Building the Kantorovich potential of three electrons on 8 sites of a triangular lattice

A finite lattice model has three electrons, at most one per site. Along two unit vectors at 60°, the sites are A (1,0), B (2,0), C (0,1), D (1,1), E (2,1), F (3,1), G (0,2), H (1,2):

   A B
  C D E F
   G H

The softened Coulomb pair energy 300/√(r² + 9) is rounded to w = 95, 87, 83, 75, 71 at squared distances r² = 1, 3, 4, 7, 9. The mean occupations are ρ = A 0.4, B 0.2, C 0.7, D 0.4, E 0.2, F 0.1, G 0.7, H 0.3. A plan is a mixture of configurations (lists of occupied sites) with these means, and V is the least mean repulsion of any plan. No quantum state with these occupations has less.

The pair energies are
   B  C  D  E  F  G  H
A 95 95 95 87 75 87 83
B    87 95 95 87 83 87
C       95 83 71 95 87
D          95 83 95 95
E             95 87 95
F                75 87
G                   95

Given any potential u on the sites, call a configuration's repulsion minus its sum of u its net energy. If c is the lowest of the 56 net energies, averaging gives V ≥ c + Σ u_i ρ_i. Start from u = 0. The lowest configuration is AFG, so V ≥ c = 75 + 87 + 75 = 237.

If every lowest configuration has at most k electrons in a set S, but ρ(S) > k, raising u on S by δ gains δ(ρ(S) − k), until a fuller configuration ties. Each step scans many sets for an S with a large gain. It lists the configurations that are lowest, then one that ties with them soonest and its present net energy.
1. S = ABCDEGH has ρ = 2.9 but gets 2 from AFG. AEG has 3 there, at 261, so δ = 24. Now u = (24, 24, 24, 24, 24, 0, 24, 24), c = 189, V ≥ 258.6.
2. S = D has ρ = 0.4 but gets none from AEG, AFG, BCH. ADH has 1 there, at 273 − 24 − 24 − 24 = 201, so δ = 12. Now u = (24, 24, 24, 36, 24, 0, 24, 24), c = 189, V ≥ 263.4.
3. S = CG has ρ = 1.4 but gets at most 1 from ADH, AEG, AFG, BCH, BDG, CDE, CDF. BCG has 2 there, at 265 − 24 − 24 − 24 = 193, so δ = 4. Now u = (24, 24, 28, 36, 24, 0, 28, 24), c = 185, V ≥ 265.
4. S = ACDGH has ρ = 2.5 but gets 2 from AEG, AFG, BCG, BCH, BDG, CDE, CDF, CEG, CFG. ACH has 3 there, at 265 − 24 − 28 − 24 = 189, so δ = 4. Now u = (28, 24, 32, 40, 24, 0, 32, 28), c = 177, V ≥ 267.

The lowest configurations can now be mixed into ρ, and such a plan attains the bound:
probability | configuration | repulsion | sum of u
0.2 | ADG | 95 + 87 + 95 = 277 | 100
0.2 | BCG | 87 + 83 + 95 = 265 | 88
0.2 | CEG | 83 + 95 + 87 = 265 | 88
0.1 | ACH | 95 + 83 + 87 = 265 | 88
0.1 | AGH | 87 + 83 + 95 = 265 | 88
0.1 | CDF | 95 + 71 + 83 = 249 | 72
0.1 | CDH | 95 + 87 + 95 = 277 | 100
Hence V = 0.2·277 + 0.2·265 + 0.2·265 + 0.1·265 + 0.1·265 + 0.1·249 + 0.1·277 = 267, which is 73.36 below the mean field, Σ_{i<j} w_ij ρ_i ρ_j = 340.36. Relative to that 73.36, the gap was 41% initially, 11% after step 1, 4.9% after step 2 and 2.7% after step 3.